# A lower bound for every wave function made of electron pairs in fixed orbitals: 6 electrons in 5 orbitals of nitrosomethane

Nitrosomethane (CH₃NO, SMILES CN=O). Bond lengths in Å: C–N 1.44; C–H6 1.09. We keep 6 electrons in 5 localized RHF/6-31G* orbitals, and freeze the other 18. Filled in the mean field: 1 = σ(C–N), 2 = sp(N), 3 = σ(C–H6). Empty: 4 = σ*(C–H6), 5 = σ*(C–N). Only h_pp and the Coulomb and exchange integrals are kept, as no others matter below.

H = Σ h_pq E_pq + ½ Σ (pq|rs) (E_pq E_rs − δ_qr E_ps), where E_pq = a†_p↑ a_q↑ + a†_p↓ a_q↓. It is defined by these rounded integrals, in units of 5 millihartree, with h_pq = h_qp and (pq|rs) = (qp|rs) = (rs|pq). Any others are zero.
h11 = −702, h22 = −589, h33 = −534, h44 = −360, h55 = −482
(11|11) = 158, (11|22) = 104, (11|33) = 80, (11|44) = 81, (11|55) = 136, (22|22) = 160, (22|33) = 49, (22|44) = 51, (22|55) = 99, (33|33) = 140, (33|44) = 127, (33|55) = 85, (44|44) = 127, (44|55) = 86, (55|55) = 129
(12|12) = 5, (13|13) = 3, (14|14) = 3, (15|15) = 34, (24|24) = 2, (25|25) = 6, (34|34) = 31, (35|35) = 5, (45|45) = 5

Proved bounds are rounded outwards, the gaps between them come from the printed numbers, and a number after “at most” is rounded up. Means, estimates and other approximate numbers below are rounded one at a time, so a list of them can miss its exact total in the last digit, and one that shows as zero may just be small.

Let E be the lowest energy of 6 electrons among states in which each of these orbitals is either empty or doubly occupied (seniority zero). They include perfect pairing, the antisymmetrized geminal power and pair coupled cluster in these orbitals, so a lower bound on E limits the expectation value of H in any of those wave functions.

## Pairs as hard-core bosons

Let b_p = a_p↓ a_p↑ and N_p = b_p†b_p, which is 0 or 1. The b of different orbitals commute, and b_p b_p† = 1 − N_p. On these states
H = Σ_p (2 h_pp + (pp|pp)) N_p + Σ_{p<q} (4 (pp|qq) − 2 K_pq) N_p N_q + Σ_{p<q} K_pq (b_p†b_q + b_q†b_p),
with K_pq = (pq|pq). Count departures from the mean-field state Φ by x_i = 1 − N_i for its filled orbitals and x_a = N_a for its empty ones. Then the first two sums are
D = −2276 + 526 x1 + 416 x2 + 418 x3 + 371 x4 + 355 x5 + 406 x1x2 + 314 x1x3 − 318 x1x4 − 476 x1x5 + 196 x2x3 − 200 x2x4 − 384 x2x5 − 446 x3x4 − 330 x3x5 + 334 x4x5

## A trial state

Moving a pair from i to a raises D by some Δ. If that were the only excitation, it would have the amplitude −t, with t = K/(Δ/2 + √(Δ²/4 + K²)), and would lower the energy by K t. These are the main ones.

| i → a | K | Δ | t | K t |
| --- | --- | --- | --- | --- |
| 1 → 4 | 3 | 579 | 0.005 | 0.02 |
| 1 → 5 | 34 | 405 | 0.08337 | 2.83 |
| 2 → 4 | 2 | 587 | 0.003 | 0.01 |
| 2 → 5 | 6 | 387 | 0.0155 | 0.09 |
| 3 → 4 | 31 | 343 | 0.0897 | 2.78 |
| 3 → 5 | 5 | 443 | 0.011 | 0.06 |

Tuning the amplitudes numerically for the lowest energy gives
ψ = exp(−0.08 b5†b1 − 0.01 b5†b2 − 0.09 b4†b3 − 0.01 b5†b3) Φ.
Summing exactly over its 7 configurations gives ⟨x⟩ ≈ (0.006, 0.000, 0.008, 0.008, 0.007). D has the mean −2270.587 and the hops −11.135, both rounded up, so E ≤ −2281.72.

## A nearly linear bound on D

The squares will need a positive multiple of each x, so first get rid of most of D's products. They are large, but they are nearly those of the square of the total charge. With y_i = −x_i and y_a = x_a, the sum Σ y is zero, so we may subtract (Σ λ_p y_p)(Σ y). That takes λ_p + λ_q from the coefficient of each y_p y_q, and λ_p from that of x_p, as x² = x. If every y_p y_q had the same coefficient, taking each λ to be half of it would remove them all. In general we tune the λ numerically for the best final bound, together with the bounds on the products that remain. That tuning allows the square of any combination of the b, or of the b†, and not only the simpler squares in the next section. Tuning the λ, with general squares and nothing rounded, reaches a lower bound of about −2281.77 (computed, not proved). With
λ = (230, 112, 84, 88, 246),
D = −2276 + 296 x1 + 304 x2 + 334 x3 + 283 x4 + 109 x5 + 64 x1x2 − 26 x2x5 − 274 x3x4
Drop the positive products. Bound each negative one by its own x, using x_p (1 − x_q) ≥ 0:
−26 x2x5 ≥ −26 x2, −274 x3x4 ≥ −57 x3 − 217 x4
That leaves
D ≥ −2276 + 296 x1 + 278 x2 + 277 x3 + 66 x4 + 109 x5

## Squares that vanish to first order

To first order in its amplitudes, a state like ψ is annihilated by B_i = b_i† + Σ_a t_ia b_a† and by B_a = b_a + Σ_i t_ia b_i. Subtract Σ z_p B_p†B_p from H. That removes the hop between i and a exactly if t_ia = K_ia/(z_i + z_a). The squares of the B also contain z_p x_p + r_p (1 − x_p), where r_p = Σ_q z_q t_pq², which we round up, and the r are what lowers the bound. A hop c between two filled or two empty orbitals becomes a square when |c| (x_p + x_q) is added, so that is taken from the x too. The z should be as large as all this allows. Subtracting μ Σ y trades the filled orbitals' coefficients against the empty ones'. The numerically tuned value μ = −105 leaves room for
z = (185.2, 168.1, 170.6, 167.7, 210.7)
B1 = b1† + (3/352.9) b4† + (34/395.9) b5†
B2 = b2† + (2/335.8) b4† + (6/378.8) b5†
B3 = b3† + (31/338.3) b4† + (5/381.3) b5†
B4 = b4 + (3/352.9) b1 + (2/335.8) b2 + (31/338.3) b3
B5 = b5 + (34/395.9) b1 + (6/378.8) b2 + (5/381.3) b3

The squares' cross terms also change the hops between two filled or two empty orbitals, to c = K_pq − Σ_s z_s t_ps t_qs. The table below adds up their unrounded sizes for each orbital, and rounds up. The c are about
4.70 for 1–2, 2.63 for 1–3, −0.14 for 2–3, 4.64 for 4–5

| orbital | coefficient of x, with μ | z | r | sizes of its leftover hops | what is left |
| --- | --- | --- | --- | --- | --- |
| 1 | 191 | 185.2 | 1.567 | 7.34 | 0.027 |
| 2 | 173 | 168.1 | 0.059 | 4.85 | 0.109 |
| 3 | 172 | 170.6 | 1.445 | 2.77 | 0.075 |
| 4 | 171 | 167.7 | 1.452 | 4.65 | 0.102 |
| 5 | 214 | 210.7 | 1.438 | 4.65 | 0.088 |

No leftover is negative. Hence E ≥ −2276 − 1.567 − 0.059 − 1.445 − 1.452 − 1.438 = −2281.961.

The lower bound is at most 0.25 below the upper bound. Evaluating each nonnegative part in ψ shows where that slack lies.

| part | slack |
| --- | --- |
| the squares for the filled orbitals | 0.03 |
| the squares for the empty orbitals | 0.04 |
| the squares for the leftover hops | 0.16 |
| the products that were dropped or bounded | 0.01 |
| the leftover terms in x, and rounding | 0.00 |
| rounding of the total and of the rows above | 0.01 |

## Putting the other hops to work

A hop K between two filled or two empty orbitals was paid for by the plain square of b_p + b_q or its adjoint, which doesn't vanish on ψ. Use the square of B_p + B_q instead. It pays for part of the main hops as well, and should win back up to about K Σ_s (t_ps + t_qs)².

| hop | K | estimated gain |
| --- | --- | --- |
| 1–2 | 5 | 0.05 |
| 1–3 | 3 | 0.06 |
| 4–5 | 5 | 0.10 |

Do this for 1–2, 1–3 and 4–5. So subtract Σ Z_pq B_p†B_q, where the matrix Z has z on its diagonal and these K off it, and is positive definite. The amplitudes must now solve Σ_j Z_ij t_ja + Σ_b t_ib Z_ba = K_ia, and r_p = Σ t_pq Z_qs t_sp. With μ = −105, take
z = (191.8, 172.6, 172.9, 172, 215)
B1 = b1† + 0.0063 b4† + 0.0832 b5†
B2 = b2† + 0.0055 b4† + 0.0143 b5†
B3 = b3† + 0.0897 b4† + 0.0111 b5†
B4 = b4 + 0.0063 b1 + 0.0055 b2 + 0.0897 b3
B5 = b5 + 0.0832 b1 + 0.0143 b2 + 0.0111 b3

The squares' cross terms also change the hops between two filled or two empty orbitals, to c = K_pq − Z_pq − Σ t_ps Z_su t_uq. The table below adds up their unrounded sizes for each orbital, and rounds up. The c are about
−0.26 for 1–2, −0.33 for 1–3, −0.13 for 2–3, −0.31 for 4–5

| orbital | coefficient of x, with μ | z | r | sizes of its leftover hops | what is left |
| --- | --- | --- | --- | --- | --- |
| 1 | 191 | 191.8 | 1.501 | 0.6 | 0.101 |
| 2 | 173 | 172.6 | 0.05 | 0.4 | 0.05 |
| 3 | 172 | 172.9 | 1.421 | 0.46 | 0.061 |
| 4 | 171 | 172 | 1.408 | 0.32 | 0.088 |
| 5 | 214 | 215 | 1.402 | 0.32 | 0.082 |

No leftover is negative. Rounding the amplitudes leaves hops between filled and empty orbitals whose sizes add up to at most 0.054. Hence E ≥ −2276 − 1.501 − 0.05 − 1.421 − 1.408 − 1.402 − 0.054 = −2281.836.

The lower bound is at most 0.12 below the upper bound. Evaluating each nonnegative part in ψ shows where that slack lies.

| part | slack |
| --- | --- |
| the squares for the filled orbitals | 0.02 |
| the squares for the empty orbitals | 0.02 |
| the squares for the leftover hops | 0.01 |
| the products that were dropped or bounded | 0.01 |
| the leftover terms in x, and rounding | 0.06 |

## Testing a natural-orbital functional

Piris's functional PNOF7 prescribes the means of x_p x_q and b_p†b_q directly, without a wave function. Pair the orbitals as 1–5 and 3–4, and let φ_p = √(⟨x_p⟩(1 − ⟨x_p⟩)). The two orbitals of a pair are excited together, with ⟨b_i†b_a⟩ = −φ_i. Orbitals of different pairs are excited independently, and yet have ⟨b_p†b_q⟩ = −φ_p φ_q. With ⟨x⟩ = 0.008 and 0.009 for the pairs, which is near its minimum, and 0 for any other orbital, its energy is about −2281.86. That is very close to the proved bound, so we draw no conclusion from it.

## Result

So, rounding outwards, −2281.84 ≤ E ≤ −2281.72 is proved for this Hamiltonian. The window is 0.12 wide (about 0.60 millihartree), against the 5.72 by which the upper bound lies below the mean-field determinant. Diagonalizing in floating point gives E ≈ −2281.75, which isn't part of the proof.

# The same method for 6 electrons in 5 orbitals of nitrosomethane with its C–H6 bond stretched to 1.50 Å

Nitrosomethane (CH₃NO, SMILES CN=O), with its C–H6 bond stretched from 1.09 to 1.50 Å. Bond lengths in Å: C–N 1.44. We keep 6 electrons in 5 localized RHF/6-31G* orbitals, and freeze the other 18. Filled in the mean field: 1 = σ(C–N), 2 = sp(N), 3 = σ(C–H6). Empty: 4 = σ*(C–H6), 5 = σ*(C–N). Only h_pp and the Coulomb and exchange integrals are kept, as no others matter below.

H = Σ h_pq E_pq + ½ Σ (pq|rs) (E_pq E_rs − δ_qr E_ps), where E_pq = a†_p↑ a_q↑ + a†_p↓ a_q↓. It is defined by these rounded integrals, in units of 5 millihartree, with h_pq = h_qp and (pq|rs) = (qp|rs) = (rs|pq). Any others are zero.
h11 = −688, h22 = −584, h33 = −456, h44 = −375, h55 = −465
(11|11) = 158, (11|22) = 104, (11|33) = 72, (11|44) = 77, (11|55) = 136, (22|22) = 158, (22|33) = 46, (22|44) = 50, (22|55) = 99, (33|33) = 113, (33|44) = 109, (33|55) = 76, (44|44) = 113, (44|55) = 81, (55|55) = 129
(12|12) = 5, (13|13) = 2, (14|14) = 3, (15|15) = 33, (23|23) = 1, (24|24) = 3, (25|25) = 6, (34|34) = 32, (35|35) = 4, (45|45) = 5

Let E be the lowest energy of 6 electrons among states in which each of these orbitals is either empty or doubly occupied (seniority zero).

## Pairs as hard-core bosons

On these states
H = Σ_p (2 h_pp + (pp|pp)) N_p + Σ_{p<q} (4 (pp|qq) − 2 K_pq) N_p N_q + Σ_{p<q} K_pq (b_p†b_q + b_q†b_p),
with K_pq = (pq|pq). Count departures from the mean-field state Φ by x_i = 1 − N_i for its filled orbitals and x_a = N_a for its empty ones. Then the first two sums are
D = −2155 + 528 x1 + 422 x2 + 333 x3 + 231 x4 + 357 x5 + 406 x1x2 + 284 x1x3 − 302 x1x4 − 478 x1x5 + 182 x2x3 − 194 x2x4 − 384 x2x5 − 372 x3x4 − 296 x3x5 + 314 x4x5

## A trial state

| i → a | K | Δ | t | K t |
| --- | --- | --- | --- | --- |
| 1 → 4 | 3 | 457 | 0.007 | 0.02 |
| 1 → 5 | 33 | 407 | 0.0806 | 2.66 |
| 2 → 4 | 3 | 459 | 0.007 | 0.02 |
| 2 → 5 | 6 | 395 | 0.015 | 0.09 |
| 3 → 4 | 32 | 192 | 0.1623 | 5.19 |
| 3 → 5 | 4 | 394 | 0.010 | 0.04 |

Tuning the amplitudes numerically for the lowest energy gives
ψ = exp(−0.08 b5†b1 − 0.01 b4†b2 − 0.01 b5†b2 − 0.16 b4†b3 − 0.01 b5†b3) Φ.
Summing exactly over its 9 configurations gives ⟨x⟩ ≈ (0.006, 0.000, 0.025, 0.025, 0.007). D has the mean −2147.498 and the hops −15.453, both rounded up, so E ≤ −2162.95.

## A nearly linear bound on D

With y_i = −x_i and y_a = x_a, the sum Σ y is zero, so we may subtract (Σ λ_p y_p)(Σ y). Tuning the λ, with general squares and nothing rounded, reaches a lower bound of about −2163.00 (computed, not proved). With
λ = (233, 131, 51, 69, 245),
D = −2155 + 295 x1 + 291 x2 + 282 x3 + 162 x4 + 112 x5 + 42 x1x2 + 6 x2x4 − 8 x2x5 − 252 x3x4
Keep each positive product k_ia x_i x_a whose filled and empty orbitals are joined by a hop, and drop the other positive products. Bound each negative one by its own x, using x_p (1 − x_q) ≥ 0:
−8 x2x5 ≥ −8 x2, −252 x3x4 ≥ −123 x3 − 129 x4
That leaves
D ≥ −2155 + 295 x1 + 283 x2 + 159 x3 + 33 x4 + 112 x5 + 6 x2x4

## Squares that vanish to first order

Subtract Σ z_p B_p†B_p from H. Subtract the square of b_i†b_a + t_ia too, with the weight k_ia, which uses up a kept product and costs k_ia t_ia². That removes the hop between i and a exactly if t_ia = K_ia/(z_i + z_a + k_ia). The numerically tuned value μ = −64 leaves room for
z = (225.7, 213.4, 95.2, 95.1, 173)
B1 = b1† + (3/320.8) b4† + (33/398.7) b5†
B2 = b2† + (3/314.5) b4† + (6/386.4) b5†
B3 = b3† + (32/190.3) b4† + (4/268.2) b5†
B4 = b4 + (3/320.8) b1 + (3/314.5) b2 + (32/190.3) b3
B5 = b5 + (33/398.7) b1 + (6/386.4) b2 + (4/268.2) b3

The squares' cross terms also change the hops between two filled or two empty orbitals, to c = K_pq − Σ_s z_s t_ps t_qs. The table below adds up their unrounded sizes for each orbital, and rounds up. The c are about
4.77 for 1–2, 1.64 for 1–3, 0.81 for 2–3, 4.55 for 4–5

| orbital | coefficient of x, with μ | z | r | sizes of its leftover hops | what is left |
| --- | --- | --- | --- | --- | --- |
| 1 | 231 | 225.7 | 1.194 | 6.41 | 0.084 |
| 2 | 219 | 213.4 | 0.051 | 5.58 | 0.071 |
| 3 | 95 | 95.2 | 2.728 | 2.45 | 0.078 |
| 4 | 97 | 95.1 | 2.732 | 4.56 | 0.072 |
| 5 | 176 | 173 | 1.619 | 4.56 | 0.059 |

No leftover is negative. The terms k t² add up to at most 0.001. Hence E ≥ −2155 − 1.194 − 0.051 − 2.728 − 2.732 − 1.619 − 0.001 = −2163.325.

The lower bound is at most 0.38 below the upper bound.

| part | slack |
| --- | --- |
| the squares for the filled orbitals | 0.04 |
| the squares for the empty orbitals | 0.03 |
| the squares for the leftover hops | 0.27 |
| the squares of the b_i†b_a + t | 0.00 |
| the products that were dropped or bounded | 0.03 |
| the leftover terms in x, and rounding | 0.01 |

## Putting the other hops to work

A hop K between two filled or two empty orbitals was paid for by the plain square of b_p + b_q or its adjoint, which doesn't vanish on ψ. Use the square of B_p + B_q instead.

| hop | K | estimated gain |
| --- | --- | --- |
| 1–2 | 5 | 0.05 |
| 1–3 | 2 | 0.08 |
| 2–3 | 1 | 0.03 |
| 4–5 | 5 | 0.21 |

Do this for 1–2, 1–3, 2–3 and 4–5. So subtract Σ Z_pq B_p†B_q, where the matrix Z has z on its diagonal and these K off it, and is positive definite. The amplitudes must now solve Σ_j Z_ij t_ja + Σ_b t_ib Z_ba + k_ia t_ia = K_ia, and r_p = Σ t_pq Z_qs t_sp. With μ = −63, take
z = (232.5, 219.6, 98.1, 98.2, 176.1)
B1 = b1† + 0.0067 b4† + 0.0805 b5†
B2 = b2† + 0.0084 b4† + 0.014 b5†
B3 = b3† + 0.1626 b4† + 0.011 b5†
B4 = b4 + 0.0067 b1 + 0.0084 b2 + 0.1626 b3
B5 = b5 + 0.0805 b1 + 0.014 b2 + 0.011 b3

The squares' cross terms also change the hops between two filled or two empty orbitals, to c = K_pq − Z_pq − Σ t_ps Z_su t_uq. The table below adds up their unrounded sizes for each orbital, and rounds up. The c are about
−0.21 for 1–2, −0.33 for 1–3, −0.17 for 2–3, −0.36 for 4–5

| orbital | coefficient of x, with μ | z | r | sizes of its leftover hops | what is left |
| --- | --- | --- | --- | --- | --- |
| 1 | 232 | 232.5 | 1.151 | 0.54 | 0.111 |
| 2 | 220 | 219.6 | 0.043 | 0.39 | 0.053 |
| 3 | 96 | 98.1 | 2.636 | 0.51 | 0.026 |
| 4 | 96 | 98.2 | 2.628 | 0.36 | 0.068 |
| 5 | 175 | 176.1 | 1.577 | 0.36 | 0.117 |

No leftover is negative. Rounding the amplitudes leaves hops between filled and empty orbitals whose sizes add up to at most 0.061. The terms k t² add up to at most 0.001. Hence E ≥ −2155 − 1.151 − 0.043 − 2.636 − 2.628 − 1.577 − 0.061 − 0.001 = −2163.097.

The lower bound is at most 0.15 below the upper bound.

| part | slack |
| --- | --- |
| the squares for the filled orbitals | 0.02 |
| the squares for the empty orbitals | 0.01 |
| the squares for the leftover hops | 0.02 |
| the squares of the b_i†b_a + t | 0.00 |
| the products that were dropped or bounded | 0.03 |
| the leftover terms in x, and rounding | 0.07 |

## Testing a natural-orbital functional

Piris's functional PNOF7 prescribes the means of x_p x_q and b_p†b_q directly, without a wave function. Pair the orbitals as 1–5 and 3–4, and let φ_p = √(⟨x_p⟩(1 − ⟨x_p⟩)). With ⟨x⟩ = 0.007 and 0.027 for the pairs, which is near its minimum, and 0 for any other orbital, its energy is about −2163.22. That is below the bound, so no paired state has these means, and some part of the proof must be negative for them.

| part | value for PNOF7 |
| --- | --- |
| the squares for the filled orbitals | −0.07 |
| the squares for the empty orbitals | −0.18 |
| the squares for the leftover hops | 0.05 |
| the squares of the b_i†b_a + t | 0.00 |
| the products that were dropped or bounded | 0.00 |
| the leftover terms in x, and rounding | 0.07 |
| rounding of the total and of the rows above | 0.01 |

## Result

So, rounding outwards, −2163.10 ≤ E ≤ −2162.95 is proved for this Hamiltonian. The window is 0.15 wide (about 0.75 millihartree), against the 7.95 by which the upper bound lies below the mean-field determinant. Diagonalizing in floating point gives E ≈ −2162.98, which isn't part of the proof.

# The same method for 6 electrons in 5 orbitals of nitrosomethane with its C–H6 bond stretched to 2.20 Å

Nitrosomethane (CH₃NO, SMILES CN=O), with its C–H6 bond stretched from 1.09 to 2.20 Å. Bond lengths in Å: C–N 1.44. We keep 6 electrons in 5 localized RHF/6-31G* orbitals, and freeze the other 18. Filled in the mean field: 1 = σ(C–N), 2 = sp(N), 3 = σ(C–H6). Empty: 4 = σ*(C–H6), 5 = σ*(C–N). Only h_pp and the Coulomb and exchange integrals are kept, as no others matter below.

H = Σ h_pq E_pq + ½ Σ (pq|rs) (E_pq E_rs − δ_qr E_ps), where E_pq = a†_p↑ a_q↑ + a†_p↓ a_q↓. It is defined by these rounded integrals, in units of 5 millihartree, with h_pq = h_qp and (pq|rs) = (qp|rs) = (rs|pq). Any others are zero.
h11 = −670, h22 = −578, h33 = −376, h44 = −367, h55 = −447
(11|11) = 157, (11|22) = 103, (11|33) = 63, (11|44) = 73, (11|55) = 135, (22|22) = 156, (22|33) = 43, (22|44) = 51, (22|55) = 99, (33|33) = 89, (33|44) = 89, (33|55) = 65, (44|44) = 96, (44|55) = 75, (55|55) = 129
(12|12) = 5, (13|13) = 2, (14|14) = 4, (15|15) = 33, (23|23) = 1, (24|24) = 5, (25|25) = 6, (34|34) = 33, (35|35) = 3, (45|45) = 5

Let E be the lowest energy of 6 electrons among states in which each of these orbitals is either empty or doubly occupied (seniority zero).

## Pairs as hard-core bosons

On these states
H = Σ_p (2 h_pp + (pp|pp)) N_p + Σ_{p<q} (4 (pp|qq) − 2 K_pq) N_p N_q + Σ_{p<q} K_pq (b_p†b_q + b_q†b_p),
with K_pq = (pq|pq). Count departures from the mean-field state Φ by x_i = 1 − N_i for its filled orbitals and x_a = N_a for its empty ones. Then the first two sums are
D = −2026 + 533 x1 + 428 x2 + 245 x3 + 130 x4 + 347 x5 + 402 x1x2 + 248 x1x3 − 284 x1x4 − 474 x1x5 + 170 x2x3 − 194 x2x4 − 384 x2x5 − 290 x3x4 − 254 x3x5 + 290 x4x5

## A trial state

| i → a | K | Δ | t | K t |
| --- | --- | --- | --- | --- |
| 1 → 4 | 4 | 379 | 0.011 | 0.04 |
| 1 → 5 | 33 | 406 | 0.08075 | 2.66 |
| 2 → 4 | 5 | 364 | 0.014 | 0.07 |
| 2 → 5 | 6 | 391 | 0.015 | 0.09 |
| 3 → 4 | 33 | 85 | 0.3427 | 11.31 |
| 3 → 5 | 3 | 338 | 0.009 | 0.03 |

Tuning the amplitudes numerically for the lowest energy gives
ψ = exp(−0.01 b4†b1 − 0.08 b5†b1 − 0.01 b4†b2 − 0.01 b5†b2 − 0.34 b4†b3) Φ.
Summing exactly over its 9 configurations gives ⟨x⟩ ≈ (0.006, 0.000, 0.104, 0.104, 0.006). D has the mean −2014.5069 and the hops −25.6034, both rounded up, so E ≤ −2040.11.

## A nearly linear bound on D

With y_i = −x_i and y_a = x_a, the sum Σ y is zero, so we may subtract (Σ λ_p y_p)(Σ y). Tuning the λ, with general squares and nothing rounded, reaches a lower bound of about −2040.14 (computed, not proved). With
λ = (228, 150, 20, 56, 234),
D = −2026 + 305 x1 + 278 x2 + 225 x3 + 74 x4 + 113 x5 + 24 x1x2 − 12 x1x5 + 12 x2x4 − 214 x3x4
Keep each positive product k_ia x_i x_a whose filled and empty orbitals are joined by a hop, and drop the other positive products. Bound each negative one by its own x, using x_p (1 − x_q) ≥ 0:
−12 x1x5 ≥ −12 x1, −214 x3x4 ≥ −214 x3
That leaves
D ≥ −2026 + 293 x1 + 278 x2 + 11 x3 + 74 x4 + 113 x5 + 12 x2x4

## Squares that vanish to first order

Subtract Σ z_p B_p†B_p from H. Subtract the square of b_i†b_a + t_ia too, with the weight k_ia, which uses up a kept product and costs k_ia t_ia². That removes the hop between i and a exactly if t_ia = K_ia/(z_i + z_a + k_ia). The numerically tuned value μ = 30 leaves room for
z = (316.9, 302.3, 44.7, 45.7, 80.9)
B1 = b1† + (4/362.6) b4† + (33/397.8) b5†
B2 = b2† + (5/360) b4† + (6/383.2) b5†
B3 = b3† + (33/90.4) b4† + (3/125.6) b5†
B4 = b4 + (4/362.6) b1 + (5/360) b2 + (33/90.4) b3
B5 = b5 + (33/397.8) b1 + (6/383.2) b2 + (3/125.6) b3

The squares' cross terms also change the hops between two filled or two empty orbitals, to c = K_pq − Σ_s z_s t_ps t_qs. The table below adds up their unrounded sizes for each orbital, and rounds up. The c are about
4.89 for 1–2, 1.66 for 1–3, 0.74 for 2–3, 4.25 for 4–5

| orbital | coefficient of x, with μ | z | r | sizes of its leftover hops | what is left |
| --- | --- | --- | --- | --- | --- |
| 1 | 323 | 316.9 | 0.563 | 6.55 | 0.113 |
| 2 | 308 | 302.3 | 0.029 | 5.63 | 0.099 |
| 3 | 41 | 44.7 | 6.137 | 2.4 | 0.037 |
| 4 | 44 | 45.7 | 6.054 | 4.26 | 0.094 |
| 5 | 83 | 80.9 | 2.281 | 4.26 | 0.121 |

No leftover is negative. The terms k t² add up to at most 0.003. Hence E ≥ −2026 − 0.563 − 0.029 − 6.137 − 6.054 − 2.281 − 0.003 = −2041.067.

The lower bound is at most 0.96 below the upper bound.

| part | slack |
| --- | --- |
| the squares for the filled orbitals | 0.07 |
| the squares for the empty orbitals | 0.08 |
| the squares for the leftover hops | 0.79 |
| the squares of the b_i†b_a + t | 0.00 |
| the products that were dropped or bounded | 0.00 |
| the leftover terms in x, and rounding | 0.02 |

## Putting the other hops to work

A hop K between two filled or two empty orbitals was paid for by the plain square of b_p + b_q or its adjoint, which doesn't vanish on ψ. Use the square of B_p + B_q instead.

| hop | K | estimated gain |
| --- | --- | --- |
| 1–2 | 5 | 0.05 |
| 1–3 | 2 | 0.31 |
| 2–3 | 1 | 0.15 |
| 4–5 | 5 | 0.80 |

Do this for 1–2, 1–3, 2–3 and 4–5. So subtract Σ Z_pq B_p†B_q, where the matrix Z has z on its diagonal and these K off it, and is positive definite. The amplitudes must now solve Σ_j Z_ij t_ja + Σ_b t_ib Z_ba + k_ia t_ia = K_ia, and r_p = Σ t_pq Z_qs t_sp. With μ = 32, take
z = (325, 309.6, 48, 47.3, 82.7)
B1 = b1† + 0.0076 b4† + 0.0806 b5†
B2 = b2† + 0.0123 b4† + 0.0141 b5†
B3 = b3† + 0.3455 b4† + 0.0084 b5†
B4 = b4 + 0.0076 b1 + 0.0123 b2 + 0.3455 b3
B5 = b5 + 0.0806 b1 + 0.0141 b2 + 0.0084 b3

The squares' cross terms also change the hops between two filled or two empty orbitals, to c = K_pq − Z_pq − Σ t_ps Z_su t_uq. The table below adds up their unrounded sizes for each orbital, and rounds up. The c are about
−0.10 for 1–2, −0.32 for 1–3, −0.24 for 2–3, −0.46 for 4–5

| orbital | coefficient of x, with μ | z | r | sizes of its leftover hops | what is left |
| --- | --- | --- | --- | --- | --- |
| 1 | 325 | 325 | 0.547 | 0.43 | 0.117 |
| 2 | 310 | 309.6 | 0.026 | 0.34 | 0.086 |
| 3 | 43 | 48 | 5.682 | 0.56 | 0.122 |
| 4 | 42 | 47.3 | 5.816 | 0.46 | 0.056 |
| 5 | 81 | 82.7 | 2.191 | 0.46 | 0.031 |

No leftover is negative. Rounding the amplitudes leaves hops between filled and empty orbitals whose sizes add up to at most 0.047. The terms k t² add up to at most 0.002. Hence E ≥ −2026 − 0.547 − 0.026 − 5.682 − 5.816 − 2.191 − 0.047 − 0.002 = −2040.311.

The lower bound is at most 0.21 below the upper bound.

| part | slack |
| --- | --- |
| the squares for the filled orbitals | 0.01 |
| the squares for the empty orbitals | 0.01 |
| the squares for the leftover hops | 0.11 |
| the squares of the b_i†b_a + t | 0.00 |
| the products that were dropped or bounded | 0.00 |
| the leftover terms in x, and rounding | 0.07 |
| rounding of the total and of the rows above | 0.01 |

## Testing a natural-orbital functional

Piris's functional PNOF7 prescribes the means of x_p x_q and b_p†b_q directly, without a wave function. Pair the orbitals as 1–5 and 3–4, and let φ_p = √(⟨x_p⟩(1 − ⟨x_p⟩)). With ⟨x⟩ = 0.008 and 0.111 for the pairs, which is near its minimum, and 0 for any other orbital, its energy is about −2040.71. That is below the bound, so no paired state has these means, and some part of the proof must be negative for them.

| part | value for PNOF7 |
| --- | --- |
| the squares for the filled orbitals | −0.20 |
| the squares for the empty orbitals | −0.43 |
| the squares for the leftover hops | 0.16 |
| the squares of the b_i†b_a + t | 0.00 |
| the products that were dropped or bounded | 0.00 |
| the leftover terms in x, and rounding | 0.07 |

## Result

So, rounding outwards, −2040.32 ≤ E ≤ −2040.11 is proved for this Hamiltonian. The window is 0.21 wide (about 1.1 millihartree), against the 14.11 by which the upper bound lies below the mean-field determinant. Diagonalizing in floating point gives E ≈ −2040.13, which isn't part of the proof.